The best order of 4 unequal inverse-square repellers in a linear harmonic trap

4 classical particles move on the x axis: 2 of kind A (charge q = 3, trap energy 0.5x²), 1 of kind B (charge q = 4, trap energy 0.5x²) and 1 of kind C (charge q = 6, trap energy 0.5x²). A pair at distance r adds qq′/r². Find the order in the ground state, and enclose its energy E₀.

Bounds, including the cost of other orders, are rounded outwards (lower ones down, upper ones up), and the closest rival's energy down and its slack up. Percentages come from the printed bounds.

Clusters first. Write each trap energy as kx²/2. The k total 4, so Lagrange's identity bounds the trap energy below by Σ_pairs kk′r²/8, and each pair can be minimized alone.
pair | number | energy | best r | minimum
AA | 1 | (1/8)r² + 9/r² | 2.913 | 2.1213
AB | 2 | (1/8)r² + 12/r² | 3.13 | 2.4495
AC | 2 | (1/8)r² + 18/r² | 3.464 | 3.0000
BC | 1 | (1/8)r² + 24/r² | 3.722 | 3.4641
So E₀ ≥ 16.48. The sum of a triple's three such pair energies has the minimum (certified as below) AAB 8.463 (×1), AAC 9.579 (×1), BAC 10.341 (×2). Each pair lies in 2 triples, and dividing the total by 2 gives E₀ ≥ 19.36.

In a fixed order each pair energy is convex in x′ − x, so it lies above its tangent at trial positions, a constant force 2qq′/r³. The particles then decouple. With G the net force on one from the others, minimizing kx²/2 − Gx gives E ≥ E_trial − Σ (kx − G)²/(2k) for that whole order. Take BAAC at −3.1, −1, 0.8, 3.2. For each later particle, a row gives the distance, the pair energy and the force on that particle.
B₁ | 2.1, 2.721, 2.592 | 3.9, 0.789, 0.405 | 6.3, 0.605, 0.192
A₂ | 1.8, 2.778, 3.086 | 4.2, 1.02, 0.486
A₃ | 2.4, 3.125, 2.604
particle | G | kx | slack
B₁ | −3.189 | −3.1 | 0.0040
A₂ | −0.98 | −1 | 0.00020
A₃ | 0.887 | 0.8 | 0.0038
C₄ | 3.282 | 3.2 | 0.0034
The rows' pair energies sum to 4.115 + 3.798 + 3.125, and the trap adds 10.745. The minimum for BAAC is therefore in [21.771, 21.783].

trial for BAAC | lower | upper | gap/E₀
equal spacing 2.1 from −3.15, matched to the equilibrium | 16.8 | 22.2 | 25%
equilibrium rounded to 0.1 | 21.771 | 21.783 | 0.055%
equilibrium rounded to 0.01 | 21.77897 | 21.77953 | 0.0026%
equilibrium rounded to 0.001 | 21.779447 | 21.779467 | 9.2×10⁻⁵%
Measured from the final upper bound, the cluster bounds leave 24% and 11%.

The closest rival, ABAC, taken at −3.1, −1.1, 0.9, 3.3, has the unbalanced forces −0.319, 0.537, −0.223, 0.005, so it can't go below its energy less its slack, 22.626 − 0.220 = 22.406. Certifying all 6 orders (up to reflection) at their equilibria, in interval arithmetic, took under 0.01 s.
rank | order | spacings | E, at least
1 | BAAC | 2.12, 1.81, 2.41 | 21.779464
2 | ABAC | 2.07, 1.96, 2.41 | 22.611
3 | AABC | 1.93, 1.95, 2.56 | 22.718
4 | ACAB | 2.28, 2.18, 2.11 | 23.96
5 | AACB | 1.92, 2.17, 2.49 | 24.08
6 | ABCA | 2.05, 2.34, 2.27 | 24.89
The first equilibrium's energy is at most 21.779465. So 21.779464 ≤ E₀ ≤ 21.779465, and the ground state is BAAC. Any inequivalent order costs at least 0.83 more, about 3.8% of E₀.